The hyperfine ground state of a copper complex with 8 nuclei

A spin 1/2, S₁, has H = Σ A S₁·I (model values, MHz) with 2 × ¹H (I = 1/2, A = 12), 2 × ³⁵Cl (I = 3/2, A = 8), 2 × ³¹P (I = 1/2, A = 3), 1 × ³¹P (I = 1/2, A = −40) and 1 × ⁶³Cu (I = 3/2, A = −60). Bound the lowest energy E₀.

Bounds are rounded outwards (lower ones down, upper ones up), term by term in the sums for δ. Errors come from the printed bounds.

E₀ is at least the sum of the minima of H's parts, and for spins a ≤ b a dot product lies between −a(b+1) and ab. Nucleus by nucleus, E₀ ≥ −2×12×(1/2)×(1/2 + 1) − 2×8×(1/2)×(3/2 + 1) − 2×3×(1/2)×(1/2 + 1) − 40×(1/2)×(1/2) − 60×(1/2)×(3/2) = −97.5.

Call the groups' total spins S₂ to S₆. A star of bonds has no sign problem, so by Perron–Frobenius the ground state has each at its largest size, K = 2×1/2 = 1 for S₂, 2×3/2 = 3 for S₃, 2×1/2 = 1 for S₄, 1/2 for S₅ and 3/2 for S₆. Lieb–Mattis gives its total spin, S = |1 + 3 + 1 − 1/2 − 3/2 − 1/2| = 5/2. The collinear state gives E₀ ≤ −(1/2)×(12×1 + 8×3 + 3×1 + 40×1/2 + 60×3/2) = −74.5, and group by group E₀ ≥ −12×(1/2)×(1 + 1) − 8×(1/2)×(3 + 1) − 3×(1/2)×(1 + 1) − 40×(1/2)×(1/2) − 60×(1/2)×(3/2) = −86.

Slice the couplings into nested layers, each with one coupling to a sum of spins S(…):
  4 S₁·S₂ ≥ −4×(1/2)×(1 + 1) = −4
  5 S₁·S(2,3) ≥ −5×(1/2)×(4 + 1) = −12.5
  3 S₁·S(2,3,4) ≥ −3×(1/2)×(5 + 1) = −9
  −40 S₁·S₅ ≥ −40×(1/2)×(1/2) = −10
  −60 S₁·S₆ ≥ −60×(1/2)×(3/2) = −45
So E₀ ≥ −80.5.

The negative couplings give at least −55, and the positive ones can be treated better. For spin 1/2 and A > 0 the ground state has every group up and the central spin down, mixed with single flip-flops. Its energy is −ΣAK/2 − δ, where the secular equation reads δ = Σ A²K/(2ΣAK + 2δ − A). Here 2ΣAK = 78 and A²K = 12²×1 = 144, 8²×3 = 192, 3²×1 = 9. The right side falls with δ, so upper and lower bounds alternate, starting from half the largest A:
  δ ≤ 6 gives δ ≥ 144/78 + 192/82 + 9/87 ≥ 1.846 + 2.341 + 0.103 = 4.29
  δ ≥ 4.29 gives δ ≤ 144/74.58 + 192/78.58 + 9/83.58 ≤ 1.931 + 2.444 + 0.108 = 4.483
  δ ≤ 4.483 gives δ ≥ 144/74.966 + 192/78.966 + 9/83.966 ≥ 1.9208 + 2.4314 + 0.1071 = 4.4593
  δ ≥ 4.4593 gives δ ≤ 144/74.9186 + 192/78.9186 + 9/83.9186 ≤ 1.9221 + 2.4329 + 0.1073 = 4.4623
So E₀ ≥ −55 − (78/4 + 4.4623) = −78.9623.

From above, couple spins of sizes a and b to c (a ⊗ b → c), step by step. In a coupled state Sᵢ acts as gᵢS(X) (projection theorem), with g = 1 at first. Joining X to Y adds the energy G times the product S(X)·S(Y), where G = Σ A gᵢgⱼ over the bonds between them:
  Align S(1,5,6) to 5/2: g = 1/5 for spin 1/2 and 3/5 for spin 3/2, inner bonds −40×0.25 − 60×0.75 = −55.
  Align S(2,3,4) to 5: g = 1/5 for spin 1 and 3/5 for spin 3.
  S(1,5,6) with S(2,3,4), 5/2 ⊗ 5 → 5/2: product (8.75 − 8.75 − 30)/2 = −15, G = 12×(1/5)×(1/5) + 8×(1/5)×(3/5) + 3×(1/5)×(1/5) = 1.56, energy −23.4.
So E₀ ≤ −55 − 23.4 = −78.4, with S = 5/2.

Diagonalizing 102 states certifies −78.789 ≤ E₀ ≤ −78.788 MHz. Measured from the upper end, and relative to the 4.288 that it gains below the collinear state, the errors are 436% for nuclei, 168% for groups, 40% for layers, 4.1% for δ and 9.0% for the coupled state. At total Sᶻ = 5/2, ⟨Sᶻ⟩ ≈ −0.341 for S₁, 0.761 for S₂, 2.497 for S₃, 0.958 for S₄, −0.344 for S₅ and −1.030 for S₆, which add up to it apart from rounding.